Weighted clusters for the spin-1/2 XXZ model in a field on a modulated body-centred cubic lattice, J = (1, 0.4, 0.6, 0.8), Δ = 0.5, h = 2

Spins 1/2 sit on an infinite body-centred cubic lattice with a periodic pattern of couplings. Its 3D cell has two sites (A1, A2), and A2(0,0,1) is A2 shifted by (0,0,1) cells. Each cell's eight bonds form four symmetry classes:
class 1, J₁ = 1: A1–A2, A1–A2(0,0,1) (making chains)
class 2, J₂ = 0.4: A1–A1(0,1,0), A2–A2(0,1,0) (making chains)
class 3, J₃ = 0.6: A1–A2(1,1,0), A1–A2(1,1,1) (making chains)
class 4, J₄ = 0.8: A1–A1(1,0,0), A2–A2(1,0,0) (making chains)
H = Σ J (SˣᵢSˣⱼ + SʸᵢSʸⱼ + Δ SᶻᵢSᶻⱼ) − h Σ Sᶻᵢ counts each bond once, with Δ = 0.5, h = 2 and ħ = 1. Bound the ground-state energy per site, e.

Bounds are rounded outwards (lower ones down, upper ones up). Gaps and percentages come from the printed numbers.

Let t₁, t₂, t₃, t₄ be the means of ⟨SˣSˣ + SʸSʸ⟩ over each class, z₁, z₂, z₃, z₄ those of ⟨SᶻSᶻ⟩ over each class and m that of ⟨Sᶻ⟩ over the sites. Then e = t₁ + 0.4 t₂ + 0.6 t₃ + 0.8 t₄ + 0.5 z₁ + 0.2 z₂ + 0.3 z₃ + 0.4 z₄ − 2m. Let each bond take the field (5/14)|J| from each end. One bond splits by its total Sᶻ, with levels −0.625, 0.375, −13/56, 27/56 in class 1; −0.25, 0.15, −13/140, 27/140 in class 2; −0.375, 0.225, −39/280, 81/280 in class 3; −0.5, 0.3, −13/70, 27/70 in class 4. Term by term, e ≥ −0.625 − 0.25 − 0.375 − 0.5 = −1.7500.

Any state bounds e from above. These repeat a unit along the given cell vectors, perhaps with commuting or disjoint gates on top, so that interval arithmetic can evaluate them on the infinite lattice.
optimized unit | repeated by | e ≤
four unentangled spins | (1,1,0) (1,−1,0) (0,0,1) | −0.9380
four spins with 16 commuting gates exp(−iθSᶻSᶻ), one a bond, in local axes | (1,1,0) (1,−1,0) (0,0,1) | −0.9739
one 16-site cluster | (2,2,0) (1,−1,1) (1,−1,−1) | −0.9604
one 16-site cluster joined by four 4-site gates | (2,2,0) (1,−1,1) (1,−1,−1) | −0.9710

For Anderson's cluster bound, spread one cell's total couplings, 2 for t₁, 0.8 for t₂, 1.2 for t₃, 1.6 for t₄, 1 for z₁, 0.4 for z₂, 0.6 for z₃, 0.8 for z₄ and −4 for m, over the matching terms in a cluster, to make an operator W. Averaged over its symmetry copies, ⟨W⟩ = 2e in the ground state, so e ≥ λ/2 for its lowest eigenvalue λ. The weights can be tuned, and other terms added with weights that cancel over equivalent places, since neither changes that average. These are six of 50 clusters tried with tuned weights, each the best trade-off of bound and simplicity in its size range, except V, picked as a weaker contrast:
I, a square with two of its 22 neighbours: A1, A2, A1(0,0,−1), A2(1,1,0), A2(1,0,0), A2(−1,0,0)
II, a square with four of its 22 neighbours: A1, A2, A1(0,0,−1), A2(1,1,0), A2(0,1,0), A2(−1,0,0), A1(−1,0,0), A1(−1,0,−1)
III, a class-1 bond with eight of its 14 neighbours: A1, A2, A1(−1,−1,0), A2(1,1,0), A1(−1,0,0), A2(1,0,0), A1(0,−1,0), A2(0,1,0), A1(0,0,−1), A2(0,0,1)
IV, a class-1 bond with ten of its 14 neighbours: A1, A2, A1(−1,−1,0), A2(1,1,0), A1(−1,0,0), A2(1,0,0), A1(0,−1,0), A2(0,1,0), A1(0,0,−1), A2(0,0,1), A1(1,0,0), A2(−1,0,0)
V, a square with eight of its 22 neighbours: A1, A1(1,0,0), A1(1,1,0), A1(0,1,0), A2(1,1,0), A2(1,1,1), A2(0,1,0), A2(0,1,1), A2(1,0,0), A2(1,0,1), A2, A2(0,0,1)
VI, a class-1 bond with twelve of its 14 neighbours: A1, A2, A1(−1,−1,0), A2(1,1,0), A1(−1,0,0), A2(1,0,0), A1(0,−1,0), A2(0,1,0), A1(0,0,−1), A2(0,0,1), A1(0,1,0), A2(0,−1,0), A1(1,0,0), A2(−1,0,0)

The table has certified lower bounds on e, with the number of free weights in brackets. The gap is from a row's best bound to the best trial state's energy, relative to that energy's magnitude, 0.9739.
cluster | sites | bonds by class | equal weights | tuned weights | added pair terms | added three-site terms | gap | seconds
I | 6 | 2+1+2+2 | −1.2467 | −1.1366 (6) | none free | none free | 17% | 0.2
II | 8 | 4+1+4+4 | −1.1132 | −1.0796 (13) | −1.0785 (17) | −1.0773 (43) | 11% | 0.7
III | 10 | 3+4+6+4 | −1.1443 | −1.0611 (14) | −1.0595 (18) | −1.0582 (62) | 8.7% | 3
IV | 12 | 5+4+6+6 | −1.1070 | −1.0331 (19) | −1.0310 (31) | −1.0301 (140) | 5.8% | 44
V | 12 | 8+6+2+6 | −1.1088 | −1.0446 (25) | −1.0394 (47) | not run | 6.7% | 6
VI | 14 | 7+6+6+6 | −1.1113 | −1.0260 (24) | −1.0235 (46) | not run | 5.1% | 42
On VI, tuned weights close 62% of the gap from −1.1113 and added pair terms 1.8%.

Number the sites of I from 1 to 6. Each row's terms share its weight evenly.
for | terms | equal weight | mean in a ground state of that W | tuned weight
t₁ | 1–2, 2–3 | 2 | −0.291 | 2
t₂ | 4–5 | 0.8 | −0.338 | 0.8
t₃ | 1–4, 3–4 | 1.2 | −0.273 | 1.2
t₄ | 2–5 | 0.8 | −0.247 | 1.5
t₄ | 2–6 | 0.8 | −0.210 | 0.1
z₁ | 1–2, 2–3 | 1 | −0.110 | 1
z₂ | 4–5 | 0.4 | −0.128 | 0.4
z₃ | 1–4, 3–4 | 0.6 | −0.089 | 0.6
z₄ | 2–5 | 0.4 | −0.082 | −0.02
z₄ | 2–6 | 0.4 | −0.085 | 0.82
m | 1, 3 | −4/3 | 0.256 | −1.07
m | 2 | −2/3 | −0.102 | −1.37
m | 4 | −2/3 | −0.052 | −0.82
m | 5 | −2/3 | 0.223 | −0.62
m | 6 | −2/3 | 0.418 | −0.12
Equal weights let m be −0.102 on site 2 but 0.418 on the equivalent site 6. Tuning gives these two terms the weights −1.4 and −0.12, and both means become 0.161 in a mixture of the tuned W's lowest states. For total Sᶻ = −2, −1, 0, 1, 2, W's lowest levels are −0.1686, −1.7803, −2.2740, −2.2730, −2.1395, and no other sector goes below the least of them. With these rounded weights, interval Cholesky factorization proves W ≥ −2.2740, so e ≥ −1.1370. The table's −1.1366 comes from a separate certificate, with the weights tuned to seven decimals.

The best lower bound is the table's entry for VI with added pair terms, whose certificate isn't printed. So −1.0235 ≤ e ≤ −0.9739, which is 0.0359 to 0.0855 below the unentangled state's −0.9380. Diagonalizing 16 sites with periods (2,2,0) (1,−1,1) (1,−1,−1) gives an uncertified −1.0062.
uncertified mean | optimum of cluster VI | best trial state | difference × coefficient in e
t₁ | −0.2267 | −0.2148 | 0.0119
t₂ | −0.2061 | −0.1982 | 0.0032
t₃ | −0.2306 | −0.2032 | 0.0164
t₄ | −0.2210 | −0.2087 | 0.0098
z₁ | 0.0138 | 0.0250 | 0.0056
z₂ | 0.0317 | 0.0388 | 0.0014
z₃ | 0.0122 | 0.0344 | 0.0067
z₄ | 0.0199 | 0.0298 | 0.0040
m | 0.2120 | 0.2168 | −0.0096
The last column adds up to 0.0494, which differs from cluster VI's gap of 0.0496 owing to rounding.

Retuning cluster IV, without added terms, at other values of h gives these bounds, beside some of its uncertified means:
h | e ≥ | m
0.5 | −0.8451 | 0.05
1 | −0.8832 | 0.09
1.5 | −0.9461 | 0.16
2.5 | −1.1507 | 0.25
3 | −1.2934 | 0.33
4 | −1.6667 | 0.42
Used as a trial state at another h, the original ground state has energy e + (−m)(h − 2), which can't be below that row's bound. Since e ≤ −0.9739, h = 3 gives m ≤ (−1.2934 + 0.9739)/(−1) ≤ 0.320 and h = 1 gives m ≥ (−0.8832 + 0.9739)/1 ≥ 0.090.